Density-matrix bounds for H₂NBHCHO as it twists about B–C, (6e, 5o)

The model geometry is planar Cs, with these bond lengths in Å: C–O 1.21; B–C 1.61; B–N 1.38; C–H1 1.12; B–H2 1.20; N–H3 1.01; N–H4 1.01. Angles: N–B–C 114°, O–C–B 120°, H2–B–C 124°, H1–C–B 121°, H3–N–B 118°, H4–N–B 126°. Dihedrals: N–B–C–O 0°, H3–N–B–C 0°. From there the two halves turn rigidly about B–C, until the dihedral O–C–B–N is θ = 0°, 30°, 60°, 90°, 120°, 150° and 180°. At each point H is the Coulomb Hamiltonian of 6 electrons in the 5 natural orbitals of a singlet CASSCF/6-31G solution, with 12 inner orbitals kept full. This finite model is defined by its integrals in double precision, and its lower bounds say nothing about the continuum.

Orbitals at 0° (main atomic weights):
1: mixed; O 2s 35%, O 2p 23%, C 2s 18%
2: π(B–N); N 2p 78%, B 2p 20%
3: π(C–O); O 2p 61%, C 2p 38%
4: π*(C–O); C 2p 55%, O 2p 38%
5: π*(B–C, B–N); B 2p 57%, N 2p 16%, non-valence 22%

E(θ) is H's lowest singlet eigenvalue, in millihartree (mEh) from −194.131 hartree. The correlation energy will mean its depth below the restricted Hartree–Fock solution of H that is reached from Φ, the closed-shell determinant of these orbitals with most weight in that state. How do the lower bounds hold up along this path, and do MP2 or coupled cluster fall below them?

Energy bounds are rounded outwards (lower ones down, upper ones up), and MP2, CCSD and CCSD(T) energies towards E. The bounds' gaps, and the percentages that follow, come from the printed numbers, and are rounded up where marked ≤.

⟨H⟩ is linear in the one- and two-electron density matrices (the moments), so its minimum under conditions that every state obeys is a lower bound, here certified in interval arithmetic. The minimizing moments are called the optimum. With annihilators a, occupations n = a†a and their total N, ⟨B†B⟩ ≥ 0 for any linear combination B of monomials aa (D), a†a† (Q) or a†a (G). For aaa (T1) or a†aa (T2), the three-electron terms cancel in ⟨B†B + BB†⟩ ≥ 0. The moments are spin-invariant, and obey the sum rules ⟨X(N − 6)⟩ = ⟨XS_z⟩ = 0 for X = 1 or a†a.

Full CI gives the trial state Ψ, which is numerically exact, so the gaps below are the lower bounds' own slack.
θ | natural occupations | weight of Φ | correlation energy | E ≤
0° | 2.00 1.97 1.91 0.10 0.03 | 0.94 | 58.9 | −59.101
30° | 2.00 1.98 1.91 0.10 0.02 | 0.94 | 58.4 | −57.033
60° | 2.00 1.98 1.91 0.09 0.02 | 0.94 | 57.7 | −53.172
90° | 2.00 1.98 1.91 0.09 0.02 | 0.94 | 57.6 | −50.987
120° | 2.00 1.98 1.91 0.10 0.02 | 0.94 | 58.0 | −51.515
150° | 2.00 1.98 1.90 0.10 0.02 | 0.94 | 58.8 | −53.450
180° | 2.00 1.98 1.90 0.10 0.02 | 0.94 | 59.2 | −54.495

Lower bounds, with each gap as a share of the correlation energy:
θ | DQ | DQG | DQG+T1 | DQG+T1+T2
0° | −69.21 (17%) | −59.242 (0.24%) | −59.135 (0.058%) | −59.102 (≤ 0.0017%)
30° | −66.39 (16%) | −57.150 (0.20%) | −57.062 (0.050%) | −57.034 (≤ 0.0018%)
60° | −60.88 (13%) | −53.235 (0.11%) | −53.191 (0.033%) | −53.173 (≤ 0.0018%)
90° | −57.30 (11%) | −51.022 (0.061%) | −51.001 (0.024%) | −50.988 (≤ 0.0018%)
120° | −57.34 (10%) | −51.555 (0.069%) | −51.530 (0.026%) | −51.516 (≤ 0.0018%)
150° | −59.42 (10%) | −53.513 (0.11%) | −53.466 (0.027%) | −53.451 (≤ 0.0018%)
180° | −60.46 (10%) | −54.575 (0.14%) | −54.506 (0.019%) | −54.496 (≤ 0.0017%)
mean seconds | 0.07 | 0.1 | 0.2 | 0.8

Next is the DQG optimum, uncertified. An eigenvalue is the least value of a condition's mean square over B with coefficients of norm 1 (– if above −10⁻⁵).
θ | DQG gap | largest difference from Ψ's occupations | T1 eigenvalue | T2 eigenvalue | gap closed by T1
0° | 0.141 | 0.0003 | −0.00050 | −0.00088 | 76%
30° | 0.117 | 0.0002 | −0.00038 | −0.00068 | 75%
60° | 0.063 | 0.0001 | −0.00018 | −0.00030 | 70%
90° | 0.035 | 0.0001 | −0.00012 | −0.00055 | 60%
120° | 0.040 | 0.0001 | −0.00017 | −0.0010 | 63%
150° | 0.063 | 0.0001 | −0.00018 | −0.00032 | 75%
180° | 0.080 | 0.0001 | −0.00026 | −0.00043 | 86%

At 0°, where the DQG gap is largest in mEh, Ψ has the leading weights |22200⟩ 0.938, |22020⟩ 0.046, |20202⟩ 0.010 (digits are occupations of that point's natural orbitals, in order). The DQG optimum violates T2, for example on orbitals 2 [π(B–N)], 3 [π(C–O)] and 5 [π*(B–C, B–N)]. Take B₁ = a†₅↓a₅↑a₃↑ and B₂ = a†₃↓a₃↑a₂↑ (braces are anticommutators).
rounded mean of | Ψ | DQG
{B₁†, B₁} = n₃↑n₅↑(1−n₅↓) + (1−n₃↑)(1−n₅↑)n₅↓ = n₅↓ + n₃↑n₅↑ − n₃↑n₅↓ − n₅↑n₅↓ | 0.00149 | 0.00129
{B₂†, B₂} = n₂↑n₃↑(1−n₃↓) + (1−n₂↑)(1−n₃↑)n₃↓ | 0.00009 | 0.00002
{B₁†, B₂} = −[n₃↑ + (1−n₃↑)]a†₃↓a†₅↑a₅↓a₂↑ = −a†₃↓a†₅↑a₅↓a₂↑ | 0.00031 | 0.00051
In the last column the cross term's size exceeds the Cauchy–Schwarz limit √(0.00129×0.00002) = 0.00016. For B = B₁ − 2B₂, ⟨B†B + BB†⟩ = 0.00129 + 4×0.00002 − 4×0.00051 = −0.00067, against 0.00061 in Ψ. Alone, this 2×2 block gives E ≥ −59.213, closing 21% of the gap.

That optimum also violates T1, for example on orbitals 2 [π(B–N)], 3 [π(C–O)], 4 [π*(C–O)] and 5 [π*(B–C, B–N)]. Take B₁ = a₅↑a₄↓a₃↑ and B₂ = a₅↑a₄↑a₂↓.
rounded mean of | Ψ | DQG
{B₁†, B₁} = n₃↑n₄↓n₅↑ + (1−n₃↑)(1−n₄↓)(1−n₅↑) = 1 − n₃↑ − n₄↓ − n₅↑ + n₃↑n₄↓ + n₃↑n₅↑ + n₄↓n₅↑ | 0.00151 | 0.00136
{B₂†, B₂} = n₂↓n₄↑n₅↑ + (1−n₂↓)(1−n₄↑)(1−n₅↑) | 0.00009 | 0.00006
{B₁†, B₂} = [n₅↑ + (1−n₅↑)]a†₃↑a†₄↓a₄↑a₂↓ = a†₃↑a†₄↓a₄↑a₂↓ | 0.00032 | 0.00053
In the last column the cross term's size exceeds the Cauchy–Schwarz limit √(0.00136×0.00006) = 0.00029. For B = B₁ − 2B₂, ⟨B†B + BB†⟩ = 0.00136 + 4×0.00006 − 4×0.00053 = −0.00052, against 0.00059 in Ψ. Alone, this 2×2 block gives E ≥ −59.231, closing 7.8% of the gap.

At 90°, Ψ has the leading weights |22200⟩ 0.942, |22020⟩ 0.045, |20202⟩ 0.010. The DQG optimum violates T2, for example on orbitals 1 [mixed], 2 [π(B–N)] and 3 [π(C–O)]. Take B₁ = a†₃↓a₂↑a₁↑ and B₂ = a†₁↓a₃↑a₂↑.
rounded mean of | Ψ | DQG
{B₁†, B₁} = n₁↑n₂↑(1−n₃↓) + (1−n₁↑)(1−n₂↑)n₃↓ = n₃↓ + n₁↑n₂↑ − n₁↑n₃↓ − n₂↑n₃↓ | 0.0452 | 0.0461
{B₂†, B₂} = (1−n₁↓)n₂↑n₃↑ + n₁↓(1−n₂↑)(1−n₃↑) | 0.0020 | 0.0011
{B₁†, B₂} = [n₂↑ + (1−n₂↑)]a†₁↑a†₁↓a₃↓a₃↑ = a†₁↑a†₁↓a₃↓a₃↑ | 0.0083 | 0.0083
In the last column the cross term's size exceeds the Cauchy–Schwarz limit √(0.0461×0.0011) = 0.0071. For B = B₁ − 5B₂, ⟨B†B + BB†⟩ = 0.0461 + 25×0.0011 − 10×0.0083 = −0.0094, against 0.0122 in Ψ. Alone, this 2×2 block gains next to nothing.

At 180°, Ψ has the leading weights |22200⟩ 0.939, |22020⟩ 0.048, |20202⟩ 0.0090. The DQG optimum violates T2, for example on orbitals 2 [π(B–N)], 3 [π(C–O)], 4 [π*(C–O)] and 5 [π*(B–C, B–N)]. Take B₁ = a†₂↓a₅↑a₃↑ and B₂ = a†₅↓a₅↑a₄↑.
rounded mean of | Ψ | DQG
{B₁†, B₁} = (1−n₂↓)n₃↑n₅↑ + n₂↓(1−n₃↑)(1−n₅↑) = n₂↓ − n₂↓n₃↑ − n₂↓n₅↑ + n₃↑n₅↑ | 0.05764 | 0.05778
{B₂†, B₂} = n₄↑n₅↑(1−n₅↓) + (1−n₄↑)(1−n₅↑)n₅↓ | 0.00003 | 0.00000
{B₁†, B₂} = [n₅↑ + (1−n₅↑)]a†₃↑a†₅↓a₄↑a₂↓ = a†₃↑a†₅↓a₄↑a₂↓ | 0.00092 | 0.00190
In the last column B₂ has a mean square of about zero, which by Cauchy–Schwarz leaves no room for such a cross term. For B = B₁ − 19B₂, ⟨B†B + BB†⟩ = 0.05778 + 361×0.00000 − 38×0.00190 = −0.01442, against 0.03351 in Ψ. Alone, this 2×2 block, the better of two tried, gives E ≥ −54.564, closing 14% of the gap.

MP2, CCSD (iterated from the CISD amplitudes) and CCSD(T) are floating-point values for the same H, on the restricted Hartree–Fock solution that Φ relaxes to. A value below a lower bound is marked with the first rung that shows it. A ? means that the printed bounds do not decide. Unmarked values lie above E.
θ | HOMO–LUMO gap (hartree) | MP2 | CCSD | CCSD(T)
0° | 0.64 | −35.2 | −59.060 | −59.100
30° | 0.68 | −33.5 | −56.998 | −57.031
60° | 0.71 | −30.0 | −53.157 | −53.173 ?
90° | 0.73 | −27.8 | −50.989 < DQG+T1+T2 | −50.991 < DQG+T1+T2
120° | 0.72 | −28.0 | −51.512 | −51.515 ?
150° | 0.69 | −29.6 | −53.419 | −53.442
180° | 0.68 | −30.4 | −54.444 | −54.480
CCSD is below this H's exact energy at 90°, by at least −50.988 − (−50.989) = 0.001 mEh (0.0017% of the correlation energy). CCSD(T) is below this H's exact energy at 90°, by at least −50.988 − (−50.991) = 0.003 mEh (0.0052% of the correlation energy).

One point's lower bound and another's upper bound enclose E(90°) − E(0°), which the trial energies put at 8.114.
conditions | at least | at most | width over that
DQG | −51.022 − (−59.101) = 8.079 | −50.987 − (−59.242) = 8.255 | 2.2%
DQG+T1 | −51.001 − (−59.101) = 8.1 | −50.987 − (−59.135) = 8.148 | 0.59%
DQG+T1+T2 | −50.988 − (−59.101) = 8.113 | −50.987 − (−59.102) = 8.115 | 0.025%
DQG proves that 0° is the lowest of these points in this orbital space, whereas DQ cannot rule out 30°, 60°, 150° or 180°.